Testing six moments of two boson modes

The a are boson annihilation operators. Does any state have these means?
  (a) ⟨a₂²⟩ = 0.1, ⟨a₂†a₁⟩ = 0.3, ⟨a₂†a₂⟩ = 0.6, ⟨a₂†²a₂²⟩ = 0.2, ⟨a₂†a₁a₂²⟩ = 0, ⟨a₁†a₂†a₁a₂⟩ = 0.2
  (b) ⟨a₂²⟩ = −0.18, ⟨a₂†a₁⟩ = −0.08, ⟨a₂†a₂⟩ = 0.58, ⟨a₂†²a₂²⟩ = 0.24, ⟨a₂†a₁a₂²⟩ = −0.4, ⟨a₁†a₂†a₁a₂⟩ = 0.1
  (c) ⟨a₂²⟩ = −0.2, ⟨a₂†a₁⟩ = −0.28, ⟨a₂†a₂⟩ = 0.1, ⟨a₂†²a₂²⟩ = 0.26, ⟨a₂†a₁a₂²⟩ = −0.1, ⟨a₁†a₂†a₁a₂⟩ = 0
  (d) ⟨a₂²⟩ = 0.1, ⟨a₂†a₁⟩ = 1.2, ⟨a₂†a₂⟩ = 1.25, ⟨a₂†²a₂²⟩ = 1.4, ⟨a₂†a₁a₂²⟩ = 0.4, ⟨a₁†a₂†a₁a₂⟩ = 0.2

(a) For A = x₁ + x₂·a₁†a₂ + x₃·a₂² with real x, every state has ⟨A†A⟩ = xᵀMx ≥ 0. Here Mᵢⱼ is the real part of ⟨Oᵢ†Oⱼ⟩, for the operators O in A. The given means are real, so the adjoint of each operator has the same mean:
  M₁₁ = 1; M₁₂ = ⟨a₂†a₁⟩; M₁₃ = ⟨a₂²⟩
  M₂₂ = ⟨a₂†a₂⟩ + ⟨a₁†a₂†a₁a₂⟩; M₂₃ = ⟨a₂†a₁a₂²⟩
  M₃₃ = ⟨a₂†²a₂²⟩
With the given numbers, M = [[1, 0.3, 0.1], [0.3, 0.8, 0], [0.1, 0, 0.2]]. No principal 2 × 2 minor is negative. Completing squares,
  10xᵀMx = (1/2)(x₁ + 2x₃)² + (1/8)(3x₁ + 8x₂)² + (67/8)x₁².

No square has a negative coefficient, which proves nothing by itself. But the means are those of (1 − a₁† − 2a₂† − 2a₁†a₂† − 2a₁†² + a₂†²)|0⟩, of squared norm 20.

(b) With the given numbers, M = [[1, −0.08, −0.18], [−0.08, 0.68, −0.4], [−0.18, −0.4, 0.24]]. Completing squares,
  50xᵀMx = (1/12)(−9x₁ − 20x₂ + 12x₃)² + (1/6)(−57x₁ + 2x₂)² − (1993/4)x₁².

The squared forms are independent, so a negative coefficient makes xᵀMx negative for some x, and no state has these means. For example, A = 1 + 2a₁†a₂ + 3a₂² demands 1 + 4⟨a₂†a₁⟩ + 6⟨a₂²⟩ + 4⟨a₂†a₂⟩ + 12⟨a₂†a₁a₂²⟩ + 4⟨a₁†a₂†a₁a₂⟩ + 9⟨a₂†²a₂²⟩ ≥ 0, but 1 + 4·(−0.08) + 6·(−0.18) + 4·0.58 + 12·(−0.4) + 4·0.1 + 9·0.24 = −0.32.

(c) With the given numbers, M = [[1, −0.28, −0.2], [−0.28, 0.1, −0.1], [−0.2, −0.1, 0.26]]. Completing squares,
  50xᵀMx = (1/5)(−14x₁ + 5x₂ − 5x₃)² + 8(−3x₁ + x₃)² − (306/5)x₁².

No state has these means: A = 1 + 2a₁†a₂ + a₂² demands 1 + 4⟨a₂†a₁⟩ + 2⟨a₂²⟩ + 4⟨a₂†a₂⟩ + 4⟨a₂†a₁a₂²⟩ + 4⟨a₁†a₂†a₁a₂⟩ + ⟨a₂†²a₂²⟩ ≥ 0, but 1 + 4·(−0.28) + 2·(−0.2) + 4·0.1 + 4·(−0.1) + 0.26 = −0.26.

(d) With the given numbers, M = [[1, 1.2, 0.1], [1.2, 1.45, 0.4], [0.1, 0.4, 1.4]]. Completing squares,
  20xᵀMx = (1/5)(10x₁ + 12x₂ + x₃)² + (1/5)(x₂ + 28x₃)² − 129x₃².

No state has these means: A = 4 − 4a₁†a₂ + a₂² demands 16 − 32⟨a₂†a₁⟩ + 8⟨a₂²⟩ + 16⟨a₂†a₂⟩ − 8⟨a₂†a₁a₂²⟩ + 16⟨a₁†a₂†a₁a₂⟩ + ⟨a₂†²a₂²⟩ ≥ 0, but 16 − 32·1.2 + 8·0.1 + 16·1.25 − 8·0.4 + 16·0.2 + 1.4 = −0.2.